Free energy of a sixteen-vertex model on the square lattice

Each edge of the infinite square lattice is empty (0) or carries a bond (1). A vertex has Boltzmann weight 2 with no bond or two bonds in line; 1 with one bond or four bonds; 3 with three bonds; and is otherwise forbidden. Bound κ = lim Z^(1/N), where Z sums these weights on a rectangle of N vertices, with the outgoing edges free. The free energy per vertex is −kT ln κ.

Bounds are rounded outwards (lower ones down, upper ones up). Gaps and percentages come from the printed numbers.

Let λₙ and μₙ be the growth factors of Z per row on an open strip and on a cylinder, with rows of n vertices. Building Z column by column instead uses a matrix S that is symmetric, because the weights are mirror symmetric. Rayleigh's principle for S, with half of a strip as trial vector, gives κ^(n−m) ≥ λₙ/λₘ for even m < n, and tr Sⁿ gives κⁿ ≤ μₙ for even n (Calkin–Wilf).

Each growth factor is the top eigenvalue of a transfer matrix T, in which a row stands for the n edges that lead to the next. Rows equivalent under spatial symmetry form one class. Entry (i, j) sums the weights of all rows of class j that can follow one of class i. Rows that are forbidden, or that nothing can follow, are left out.

With no vertices a row is one free edge, so λ₀ = 2.
Strip of 1, on 0, 1: T = [6 4; 4 9], so λ₁ = (15 + √73)/2 ≈ 11.772.
Strip of 2, on 00, 01, 11: T = [18 24 10; 12 37 17; 10 34 41] has the characteristic factor x³ − 96x² + 1955x − 9554, so λ₂ ≈ 70.032.
Cylinder of 2, joined both ways round, on 00, 01, 11: T = [10 16 10; 8 22 5; 10 10 23] has the characteristic factor x³ − 55x² + 678x − 1016, so μ₂ ≈ 37.755.
Strip of 3, on 000, 001, 010, 011, 101, 111: T = [54 72 36 60 26 28; 36 107 30 79 53 41; 36 60 81 102 28 29; 30 79 51 152 41 79; 26 106 28 82 122 73; 28 82 29 158 73 186] maps (21, 28, 26, 37, 38, 53) to (8778, 11642, 10917, 15537, 15781, 22116), so 15781/38 ≤ λ₃ ≤ 15537/37. Numerically, λ₃ ≈ 417.71.
Cylinder of 3, on 000, 001, 011, 111: T = [28 60 60 28; 20 79 72 11; 20 72 86 43; 28 33 129 90] maps (6, 6, 8, 11) to (1316, 1291, 1713, 2388), so 1713/8 ≤ μ₃ ≤ 1316/6. Numerically, μ₃ ≈ 215.58.
Strip of 4, on 0000, 0001, 0010, 0011, 0101, 0110, 0111, 1001, 1011, 1111: T = [162 216 216 180 156 90 168 74 136 82; 108 317 168 221 227 84 205 161 240 113; 108 168 333 237 243 153 210 68 179 65; 90 221 237 451 220 87 302 109 356 193; 78 227 243 220 448 123 284 131 345 127; 90 168 306 174 246 369 474 82 130 157; 84 205 210 302 284 237 715 113 320 356; 74 322 136 218 262 82 226 365 452 169; 68 240 179 356 345 65 320 226 724 338; 82 226 130 386 254 157 712 169 676 845] maps (10, 13, 12, 17, 16, 16, 23, 17, 23, 32) to (24890, 32538, 29808, 42359, 40281, 39864, 56613, 42975, 57230, 80293), so 56613/23 ≤ λ₄ ≤ 42975/17. Numerically, λ₄ ≈ 2493.2.
Cylinder of 4, on 0000, 0001, 0011, 0101, 0111, 1111: T = [82 224 200 92 224 82; 56 266 258 131 226 29; 50 258 349 104 302 103; 46 262 208 268 290 67; 56 226 302 145 549 164; 82 116 412 134 656 431] maps (16, 16, 21, 20, 28, 39) to (20406, 20649, 26810, 25389, 35522, 49677), so 35522/28 ≤ μ₄ ≤ 20649/16. Numerically, μ₄ ≈ 1274.2.

Each eigenvalue lies between a Rayleigh quotient and the largest ratio (Tv)ᵢ/vᵢ of a positive vector (Collatz–Wielandt), and what follows uses those enclosures unrounded, or the exact values. The table skips some odd n, takes the best m, and gives the least gap so far in ln κ over the estimated entropy, Δ ≈ 0.971 per vertex.
n | m | κ ≥ | κ ≤ | gap/Δ | time
1 | 0 | 5.8860 | – | – | <0.01 s
2 | 0 | 5.9174 | 6.1445 | 3.9% | <0.01 s
3 | 2 | 5.9645 | – | 3.1% | <0.01 s
4 | 2 | 5.9666 | 5.9746 | 0.14% | <0.01 s
5 | 4 | 5.9697 | – | 0.084% | <0.01 s
6 | 4 | 5.96986 | 5.97029 | 0.0074% | <0.01 s
8 | 6 | 5.970093 | 5.970120 | 0.00047% | <0.01 s
10 | 8 | 5.9701106 | 5.9701124 | 3.1×10⁻⁵% | <0.01 s
12 | 10 | 5.970111821 | 5.970111937 | 2.0×10⁻⁶% | 0.03 s
13 | 12 | 5.970111904 | – | 5.7×10⁻⁷% | 0.03 s

In ln κ, the row n = 4 lies 0.061% of Δ below the best lower bound and 0.077% above the best upper one, whereas the naive λ₄^(1/4) = 7.066 lies 17% above the upper.

Altogether 5.970111904 ≤ κ ≤ 5.970111937, so 1.7867656716 ≤ ln κ ≤ 1.7867656772. Averaging each vertex weight independently, like Pauling, gives κ ≈ 4 × 23/16 = 5.7500, whose logarithm lies 3.9% of Δ below the lower bound.